Ground state of 11 particles with the Coulomb repulsion 1/r in a 3D harmonic trap

11 identical classical particles move in 3 dimensions, each with the energy U = ρ²/2 at distance ρ from the centre. Each of the 55 pairs adds v = 1/r, with r the straight-line distance. Enclose the lowest energy E₀ over all configurations.

Bounds are rounded outwards (lower ones down, upper ones up). Gaps come from the printed bounds.

The tangent in r² at r = 2.23 gives v ≥ 0.67264 − 0.045088r² (rounded outwards). As Σ_pairs r² ≤ 11 Σρ², each particle is left with U − 0.495968ρ² ≥ 0, and E₀ ≥ 36.99.

The best of 600 numerical descents (point group C2v), with its particles grouped by ρ, and with distances and energies from the unrounded positions:
particles | ρ | nearest r | ΣU | Σv within
11 | 1.52 to 1.57 | 1.51 to 1.62 | 13.1347 | 26.2694
The total, verified and rounded up, gives E₀ ≤ 39.405.

Let K(x, x′) = Σ_m K_m(ρ, ρ′) P_m(cos γ), with Legendre polynomials of the angle γ at the centre. If each K_m is a positive semidefinite form in a few functions of ρ, then Σ_ij K, with i = j included, is a sum of squares. Subtracting it and sharing the one-body terms among the pairs gives E₀ ≥ 55 min [v − 2K(x, x′) + W(x) + W(x′)] with W = [U − K(x, x)]/10. With functions adapted to the trial configuration above, a semidefinite program picks K at sampled positions, and the minimum is then bounded rigorously on small cells, and far out by the growth of U. Its dual, the relaxed optimum, is a pair distribution that no configuration need have. The table gives its (uncertified) particle count and mean ρ. Gaps are relative to 11a|v′(a)| = 7.24, with a = 1.52 the median nearest distance.
functions for m = 0, 1, … | relaxed optimum | lower bound | gap | seconds
3 1 1 | 11 at 1.47 | 38.35 | 15% | 6.0
3 2 1 1 | 11 at 1.52 | 39.204 | 2.8% | 5.4
4 2 2 1 1 1 | 11 at 1.54 | 39.318 | 1.2% | 6.1
5 3 3 2 2 1 1 | 11 at 1.55 | 39.335 | 0.97% | 8.1
5 4 3 3 2 2 2 1 1 0 1 | 11 at 1.55 | 39.341 | 0.88% | 7.1

A harmonic costs nothing on a thin shell where its own sum vanishes. On the trial's largest row, the unrounded angles give Σ_ij P_m(cos γ) = 8×10⁻⁵, 0.06, 0.23, 1.36, 14.28, 35.73, 3.48, 2.51, 8.09, 13.22 for m = 1 to 10. Of the best kernel's gap of 0.064 (with shares from unrounded values), 45% is the trial's Σ_ij K, led by m = 4 (19%), m = 3 (12%), m = 2 (7%) and m = 7 (5%). Passing from sampled positions to whole cells loses 1%, and the rest is pairs above the minimum.

In all, 39.341 ≤ E₀ ≤ 39.405, a gap of 0.88% against the tangent's 33%.